A Robin wall in a quartic potential

(a) A particle on x > 0, with ψ′(0) = −3ψ(0), has H = −d²/dx² + V with V = x⁴/4 + 4x² − 4x (ħ²/2m = 1). Enclose its lowest energy E₀.
(b) As in (a), with V = 4x⁴ + 4x² − 4x.
(c) As in (a), with V = 9x⁴ + 4x² − 4x.

Bounds are rounded outwards (lower ones down, upper ones up). Gaps and percentages come from the rounded numbers as printed.

(a) The energy is ∫(ψ′² + Vψ²) − 3ψ(0)². Completing the square with any W gives ∫((ψ′ + Wψ)² + Uψ²), with U = V + W′ − W², plus a boundary term. The boundary term is (W(0) − 3)ψ(0)², so W(0) = 3 gives E₀ ≥ inf U.

For W = 3, U = x⁴/4 + 4x² − 4x − 9, and
  U + 10 = x⁴/4 + 4x² − 4x + 1 = 4(x − 1/2)² + x⁴/4 ≥ 0
so E₀ ≥ −10.

With W = 3 + ax, inf U is largest near a = −0.449. For W = 3 − x/2, U = x⁴/4 + 4x² − 4x − 1/2 − (x²/4 − 3x + 9), and
  U + 287/30 = x⁴/4 + 15x²/4 − x + 1/15 = (15/4)(x − 2/15)² + x⁴/4 ≥ 0
so E₀ ≥ −287/30 > −9.5667.

With W = 3 + ax + bx², inf U is largest near a = −0.448 and b = 0.500. For W = 3 − 9x/20 + x²/2, U = x⁴/4 + 4x² − 4x + x − 9/20 − (x⁴/4 − 9x³/20 + 1281x²/400 − 27x/10 + 9), and
  U + 9097/960 = 9x³/20 + 319x²/400 − 3x/10 + 5/192 = (x − 1/6)²(9x/20 + 15/16) + x²/100 ≥ 0
so E₀ ≥ −9097/960 > −9.4761.

Upper bound. In this form of the energy a trial state needs no condition at 0. Take ψ = φ = e^(−3x), so that ψ′/φ = −3. Averaging over the normalized φ², ⟨xⁿ⁺¹⟩/⟨xⁿ⟩ = (n + 1)/6, so ⟨x⟩ = 1/6, ⟨x²⟩ = 1/18 and ⟨x⁴⟩ = 1/54. Then
  kinetic = 9
  potential = ⟨x⁴/4 + 4x² − 4x⟩ = 1/216 + 2/9 − 2/3 = −95/216
Also ψ(0)²/∫φ² = 6, so E₀ ≤ (9 − 95/216 − 18) = −2039/216 < −9.4398.

So −9.4761 ≤ E₀ ≤ −9.4398, a gap of 6.7% of the height above the sum of min V and the bare contact level (0.543). Numerically (uncertified) E₀ ≈ −9.44262. On the same scale the lower bounds −10.0000, −9.5667 and −9.4761 miss it by 103%, 23% and 6.2%, and the upper by 0.52%.

(b) The boundary term is (W(0) − 3)ψ(0)², so W(0) = 3 gives E₀ ≥ inf U.

For W = 3, U = 4x⁴ + 4x² − 4x − 9, and
  U + 493/50 = 4x⁴ + 4x² − 4x + 43/50 = 4(x² − 3/20)² + (26/5)(x − 5/13)² + 1/1300 ≥ 0
so E₀ ≥ −493/50 = −9.86.

With W = 3 + ax, inf U is largest near a = −0.436. For W = 3 − x/2, U = 4x⁴ + 4x² − 4x − 1/2 − (x²/4 − 3x + 9), and
  U + 287/30 = 4x⁴ + 15x²/4 − x + 1/15 = (15/4)(x − 2/15)² + 4x⁴ ≥ 0
so E₀ ≥ −287/30 > −9.567.

With W = 3 + ax + bx², inf U is largest near a = −0.421 and b = 0.904. For W = 3 − 17x/40 + 37x²/40, U = 4x⁴ + 4x² − 4x + 37x/20 − 17/40 − (1369x⁴/1600 − 629x³/800 + 9169x²/1600 − 51x/20 + 9), and
  U + 377/40 = (5031/1600)x²(x − 1/3)² + (338/125)x(x − 5/13)² + 357x³/2000 ≥ 0
so E₀ ≥ −377/40 = −9.425.

Upper bound. Take ψ = (1 + x/2)φ with φ = e^(−7x/2), so that ψ′/φ = −7x/4 − 3. Averaging over the normalized φ², ⟨xⁿ⁺¹⟩/⟨xⁿ⟩ = (n + 1)/7, so ⟨x⟩ = 1/7, ⟨x²⟩ = 2/49, ⟨x³⟩ = 6/343, ⟨x⁴⟩ = 24/2401, ⟨x⁵⟩ = 120/16807 and ⟨x⁶⟩ = 720/117649. Then
  norm = ⟨x²/4 + x + 1⟩ = 1/98 + 1/7 + 1 = 113/98
  kinetic = ⟨49x²/16 + 21x/2 + 9⟩ = 1/8 + 3/2 + 9 = 85/8
  potential = ⟨x⁶ + 4x⁵ + 5x⁴ + 3x³ − 4x⟩ = 720/117649 + 480/16807 + 120/2401 + 18/343 − 4/7 = −51094/117649
Also ψ(0)²/∫φ² = 7, so E₀ ≤ (85/8 − 51094/117649 − 21)/(113/98) < −9.374.

So −9.425 ≤ E₀ ≤ −9.374, a gap of 11% of the height above the sum of min V and the bare contact level (0.474). Numerically (uncertified) E₀ ≈ −9.3855. On the same scale the lower bounds −9.860, −9.567 and −9.425 miss it by 100%, 38% and 8.3%, and the upper by 2.4%.

(c) The boundary term is (W(0) − 3)ψ(0)², so W(0) = 3 gives E₀ ≥ inf U.

For W = 3, U = 9x⁴ + 4x² − 4x − 9, and
  U + 88/9 = 9x⁴ + 4x² − 4x + 7/9 = (x − 1/3)²(9x² + 6x + 7) ≥ 0
so E₀ ≥ −88/9 > −9.778.

With W = 3 + ax, inf U is largest near a = −0.419. For W = 3 − x/2, U = 9x⁴ + 4x² − 4x − 1/2 − (x²/4 − 3x + 9), and
  U + 287/30 = 9x⁴ + 15x²/4 − x + 1/15 = (15/4)(x − 2/15)² + 9x⁴ ≥ 0
so E₀ ≥ −287/30 > −9.567.

With W = 3 + ax + bx², inf U is largest near a = −0.389 and b = 1.17. For W = 3 − 19x/50 + 57x²/50, U = 9x⁴ + 4x² − 4x + 57x/25 − 19/50 − (3249x⁴/2500 − 1083x³/1250 + 17461x²/2500 − 57x/25 + 9), and
  U + 47/5 = (x − 1/3)²(19251x²/2500 + 6x + 4/25) + 1/450 ≥ 0
so E₀ ≥ −47/5 = −9.4.

Upper bound. Take ψ = (1 + x)φ with φ = e^(−4x), so that ψ′/φ = −4x − 3. Averaging over the normalized φ², ⟨xⁿ⁺¹⟩/⟨xⁿ⟩ = (n + 1)/8, so ⟨x⟩ = 1/8, ⟨x²⟩ = 1/32, ⟨x³⟩ = 3/256, ⟨x⁴⟩ = 3/512, ⟨x⁵⟩ = 15/4096 and ⟨x⁶⟩ = 45/16384. Then
  norm = ⟨x² + 2x + 1⟩ = 1/32 + 1/4 + 1 = 41/32
  kinetic = ⟨16x² + 24x + 9⟩ = 1/2 + 3 + 9 = 25/2
  potential = ⟨9x⁶ + 18x⁵ + 13x⁴ + 4x³ − 4x² − 4x⟩ = 405/16384 + 135/2048 + 39/512 + 3/64 − 1/8 − 1/2 = −6739/16384
Also ψ(0)²/∫φ² = 8, so E₀ ≤ (25/2 − 6739/16384 − 24)/(41/32) < −9.296.

So −9.400 ≤ E₀ ≤ −9.296, a gap of 23% of the height above the sum of min V and the bare contact level (0.455). Numerically (uncertified) E₀ ≈ −9.3229. On the same scale the lower bounds −9.778, −9.567 and −9.400 miss it by 100%, 54% and 17%, and the upper by 5.9%.